Relaxation rate of a kinetically constrained three-state chain

In equilibrium the sites of an infinite chain independently hold 0, 1 or 2, with probabilities 1/3, 1/3 and 1/3. Site i is redrawn at rate 1 in the surroundings 0·1, 0·2, 1·1, 2·1, 2·2 and at rate 2 in the surroundings 2·0 (the dot is site i), and is frozen otherwise. Bound the generator's gap Δ.

All bounds are rounded outwards (lower ones down, upper ones up). The percentage width comes from the printed bounds.

Minus the generator is H = Σhᵢ, where hᵢ = g(1 − average over site i), and the rate g depends on the context, which is written with a dot for that site. A site with 1 on its right is always mobile, so that string can spread to free any site, and only constants are invariant.

On 2 free sites (in parentheses) between fixed ones, the slowest blocks of H are
1(00,01,02,10,11,12,20,21,22)1: [[2,−1,−1,0,0,0,0,0,0], [−1,4,−1,0,−1,0,0,−1,0], [−1,−1,2,0,0,0,0,0,0], [0,0,0,2,−1,−1,0,0,0], [0,−1,0,−1,4,−1,0,−1,0], [0,0,0,−1,−1,2,0,0,0], [0,0,0,0,0,0,2,−1,−1], [0,−1,0,0,−1,0,−1,4,−1], [0,0,0,0,0,0,−1,−1,2]]/3, characteristic polynomial x(x − 1)⁴(3x² − 6x + 1)², eigenvalues 0, (3 − √6)/3 (×2), 1 (×4), (3 + √6)/3 (×2)
1(00,01,02,11,20,21,22)2: [[2,−1,−1,0,0,0,0], [−1,4,−1,−1,0,−1,0], [−1,−1,2,0,0,0,0], [0,−1,0,2,0,−1,0], [0,0,0,0,2,−1,−1], [0,−1,0,−1,−1,4,−1], [0,0,0,0,−1,−1,2]]/3, characteristic polynomial x(x − 1)²(3x² − 6x + 1)(9x² − 18x + 7), eigenvalues 0, (3 − √6)/3, (3 − √2)/3, 1 (×2), (3 + √2)/3, …

Upper bounds. A test function Σₓe^(ikx)uₓ gives Δ ≤ f/S, its Dirichlet form over its variance, per site. Below, [w] is 1 where the string w occurs and 0 elsewhere. For u = [000] at k = 0, f sums probability × rate × |change|² over one direction of each move that contributes: 00(1→0)1 1/81 × 1/3 × 1; 00(1→0)2 1/81 × 1/3 × 1; 00(2→0)1 1/81 × 1/3 × 1; 00(2→0)2 1/81 × 1/3 × 1; 2(1→0)00 1/81 × 2/3 × 1; 2(2→0)00 1/81 × 2/3 × 1. S is the Fourier sum of the covariances at all distances. The best few distinct bounds from each length of string, with k the best multiple of π/2 or π/3 for each u:
u | mean | covariance at distance 0, 1, … | k | S | f | Δ ≤
[0] | 1/3 | 2/9 | 0 | 2/9 | 14/81 | 7/9
[00] | 1/9 | 8/81, 2/81 | 0 | 4/27 | 8/81 | 2/3
[10] | 1/9 | 8/81, −1/81 | π | 10/81 | 2/27 | 3/5
[000] | 1/27 | 26/729, 8/729, 2/729 | 0 | 46/729 | 8/243 | 12/23
[110] | 1/27 | 26/729, −1/729, −1/729 | π | 26/729 | 22/729 | 11/13
Optimizing u on 1, 2, 3, 4, 5 sites (2, 6, 18, 54, 162 parameters, 0.1 s) gives Δ ≤ 7/9, 0.372, 0.236, 0.219, 0.212 at k = 0, π, π, 25π/48, π/2.

Lower bounds. Let εₘ be the least nonzero level of m consecutive terms with the worst fixed boundary. Terms more than 1 apart commute, so their products are ≥ 0, and ‖h‖ ≤ 2. Squaring the block and adding its translates, as Knabe did, then gives Δ ≥ (mεₘ − 2)/(m − 1), which no length below makes positive. More flexibly, a semidefinite program makes Σᵢⱼhᵢhⱼ/(m − |i − j|) − γΣhᵢ/m + Y⊗1 − 1⊗Y ≥ 0 on the block, where Y acts on the excited states of m − 1 terms, within each class of strings that they connect. Over all translates Y cancels and only distant products are missing, so H² ≥ γH and Δ ≥ γ.
m | largest matrix | εₘ ≥ | that boundary | unknowns in Y | γ | seconds
2 | 9 | 0.1835 | 1…1 | 18 | fails (≈ −0.57) | 0.02
3 | 27 | 0.0479 | 1…2 | 260 | fails (≈ −0.035) | 0.09
4 | 81 | 0.0553 | 1…2 | 3009 | 0.0296 | 7
5 | 243 | 0.0565 | 1…2 | – | not run | 0.2

What mattered at m = 4. Each version of that inequality is limited by a worst block state (uncertified), whose products at distance 0, 1, … add up to about the best γ, in units of its energy. With Y = 0 it has 15, 38, 39, 8% of its energy on successive terms, whereas Y forces equal shares.
version | % of its energy in the leading contexts | products by distance | γ
Y = 0 | 2·0: 72, 1·1: 16, 2·2: 7, 2·1: 4, the rest: 1 | 1.723, −2.232, 0.104, 0.003 | none
no products beyond distance 1 | 2·0: 72, 2·2: 16, 0·2: 6, 0·1: 3, the rest: 3 | 1.719, −1.995 | none
full | 2·0: 77, 2·2: 11, 0·2: 4, 0·1: 4, the rest: 4 | 1.7711, −1.9661, 0.2098, 0.0148 | 0.0296

So 0.0296 ≤ Δ ≤ 0.212, a width of 86% of the upper bound.